Casimir bounds for a Heisenberg magnet on the infinite stack of honeycomb layers

Site i has spin sᵢ and spin vector Sᵢ (ħ = 1), for which its name also stands. Letters name the sites of a cell, subscripts give the cell's coordinates, and H is the sum of h over all translations. Enclose the ground-state energy per cell, e₀, for
  (a) h = a₀₀₀·b₀₀₀ + a₁₀₀·b₀₀₀ + a₀₁₀·b₀₀₀ + 2a₀₀₀·a₀₀₁ + 2b₀₀₀·b₀₀₁, with all spins 3/2
  (b) h = 3a₀₀₀·b₀₀₀ + 3a₁₀₀·b₀₀₀ + 3a₀₁₀·b₀₀₀ + 2a₀₀₀·a₀₀₁ + 2b₀₀₀·b₀₀₁, with all spins 3/2

(a) Giving each term its own lowest eigenvalue, e₀ ≥ −105/4. Larger blocks can do better, and the addition of angular momenta solves some of them. Translates of a term count as the same term.

If the spins of two groups of sites add up to p ≥ q, the scalar product of their spin vectors is at least −q(p + 1). Allowing stars (a site with some of its neighbours), write h as the sum of the left sides in
  a₀₀₁·(a₀₀₀ + a₀₀₂) ≥ −(3/2)·4 = −6
  b₀₀₁·(b₀₀₀ + a₀₀₁ + a₁₀₁ + a₀₁₁ + b₀₀₂) ≥ −(3/2)·(17/2) = −51/4
The shared terms add up: 1·2 = 2 for a₀₀₀·a₀₀₁, b₀₀₀·b₀₀₁. So e₀ ≥ −75/4 = −18.75. Allowing bipartite blocks (two groups with every bond between them) gains nothing.

For an upper bound, take the state, repeated under the translations (x, y, z) with z even, with
  a₀₀₀ᶻ = b₀₀₁ᶻ = −3/2, a₁₀₁ᶻ = b₀₀₀ᶻ = 3/2
A bond between separate factors of the state gives ⟨Sᵢᶻ⟩⟨Sⱼᶻ⟩. Two cells give e₀ ≤ [(−3/2)·(3/2) + (3/2)·(−3/2) + (3/2)·(−3/2) + 2·(−3/2)·(3/2) + 2·(3/2)·(−3/2) + (3/2)·(−3/2) + (−3/2)·(3/2) + (−3/2)·(3/2) + 2·(3/2)·(−3/2) + 2·(−3/2)·(3/2)]/2 = −63/4 = −15.75.

Hence −18.75 ≤ e₀ ≤ −15.75, a gap of 19% of the trial energy's depth below the spectrum's mean (at 0).

(b) Term by term, e₀ ≥ −195/4.

Allowing stars, write h as the sum of the left sides in
  a₁₁₀·(b₁₀₀ + b₀₁₀ + b₁₁₀) ≥ −(3/2)·(11/2) = −33/4
  a₁₁₁·(a₁₁₀ + b₁₀₁ + b₀₁₁ + b₁₁₁ + a₁₁₂) ≥ −51/4
  b₀₀₁·(b₀₀₀ + a₀₀₁ + a₁₀₁ + a₀₁₁ + b₀₀₂) ≥ −51/4
Here 1 + 1 + 1 = 3 for a₀₁₀·b₀₀₀, a₁₀₀·b₀₀₀, a₀₀₀·b₀₀₀; 1·2 = 2 for a₀₀₀·a₀₀₁, b₀₀₀·b₀₀₁. So e₀ ≥ −135/4 = −33.75. Allowing bipartite blocks gains nothing.

For an upper bound, take the state, repeated under the translations (x, y, z) with z even, with
  a₀₀₀ᶻ = b₀₀₁ᶻ = −3/2, a₀₀₁ᶻ = b₀₁₀ᶻ = 3/2
Two cells give e₀ ≤ [3·(−3/2)·(3/2) + 3·(3/2)·(−3/2) + 3·(3/2)·(−3/2) + 2·(−3/2)·(3/2) + 2·(3/2)·(−3/2) + 3·(3/2)·(−3/2) + 3·(−3/2)·(3/2) + 3·(−3/2)·(3/2) + 2·(3/2)·(−3/2) + 2·(−3/2)·(3/2)]/2 = −117/4 = −29.25.

Hence −33.75 ≤ e₀ ≤ −29.25, a gap of 15% of the trial energy's depth below the spectrum's mean (at 0).